Is there a gap in a four-state chain with the moves 01 ↔ 10, 02 ↔ 11 and 21 ↔ 30?

Each site of an infinite chain has the states |0⟩, |1⟩, |2⟩, |3⟩, and H = Σhᵢ, where hᵢ acts on 2 consecutive sites as P₁ + P₂ + P₃ + P₄, with orthogonal projectors on
P₁: |01⟩ − |10⟩
P₂: 3|02⟩ + 2|11⟩
P₃: |21⟩ − |30⟩
P₄: the span of |20⟩, |32⟩, |33⟩
Bound Δ, the infimum of the positive spectrum over all finite defects and domain walls between zero-energy states.

Lower bounds on the levels εₘ are rounded down.

The moves conserve the count N(1) + 2N(2) + 3N(3). Up to period 3, the repeating patterns on which no term acts are 0, 2, 13 and 123.

On 3 sites, h₁+h₂ splits the strings on which it acts into connected classes. Those with the lowest nonzero levels are:
001 010 100: [[1,−1,0], [−1,2,−1], [0,−1,1]]/2, eigenvalues 0, 1/2, 3/2
002 011 020 101 110: [[18,12,0,0,0], [12,21,0,−13,0], [0,0,44,0,12], [0,−13,0,26,−13], [0,0,12,−13,21]]/26, characteristic polynomial (x − 1)(676x⁴ − 2704x³ + 3211x² − 1014x + 36), eigenvalues 0.0405, 0.426, 1, 1.57, …
012 021 030 102 111: [[13,0,0,−13,0], [0,31,−13,0,12], [0,−13,13,0,0], [−13,0,0,31,12], [0,12,0,12,16]]/26, characteristic polynomial x(26x² − 44x + 9)(26x² − 60x + 25), eigenvalues 0, (22 − 5√10)/26, (30 − 5√10)/26, (22 + 5√10)/26, (30 + 5√10)/26
013 103 (and 5 more with this spectrum): [[1,−1], [−1,1]]/2, eigenvalues 0, 1
201 210 300: [[3,−1,0], [−1,2,−1], [0,−1,1]]/2, characteristic polynomial (x − 1)(4x² − 8x + 1), eigenvalues (2 − √3)/2, 1, (2 + √3)/2
202 211 301 310: [[44,12,0,0], [12,21,−13,0], [0,−13,26,−13], [0,0,−13,13]]/26, characteristic polynomial 52x⁴ − 208x³ + 255x² − 94x + 4, eigenvalues 0.0487, 0.563, 1.44, 1.95
212 302 311: [[13,−13,0], [−13,31,12], [0,12,8]]/26, characteristic polynomial x(26x² − 52x + 17), eigenvalues 0, (26 − 3√26)/26, (26 + 3√26)/26

Lower bounds. Let εₘ be the least nonzero level of m consecutive terms with open ends. Terms more than 1 apart commute, so their products are ≥ 0, and ‖h‖ ≤ 1. Squaring the block and adding its translates, as Knabe did, then gives Δ ≥ (mεₘ − 1)/(m − 1), which no length below makes positive. A semidefinite program also looks for a γ for which H² − γH splits into positive m-term pieces and positive distant products, so Δ ≥ γ.
m | largest matrix | εₘ ≥ | in the class of | unknowns in the program | γ | seconds
2 | 5 | 0.0405 | 002 | 6 | fails (≈ −0.85) | 0.02
3 | 14 | 0.0111 | 2022 | 72 | fails (≈ −0.14) | 0.09
4 | 41 | 0.00467 | 00222 | – | not run | 0.1
5 | 129 | 0.00258 | 002222 | – | not run | 0.3

Upper bounds. H maps a finite defect in such patterns only to other shapes and positions of it, and any positive level among these is at least Δ (z is the Bloch phase per step, tried at ±1). A search of hundreds of defects for low levels gave these examples:
- …222 132 000… and …222 3032 000… form a closed class, which stays in place. On it 2H = [[5,−1], [−1,5]]. Here the lowest level is 2.
- …222 000… cannot move. On it H = 1.
- …000 1 000… only hops, in steps of 1. On it 2H = 2 − z − z⁻¹. Its rank is 0 at z = 1 but 1 at z = −1. So a band rises continuously from zero, as about 0.50 times the squared change in wave number.

Hence Δ = 0, and no block of any length could give a positive bound.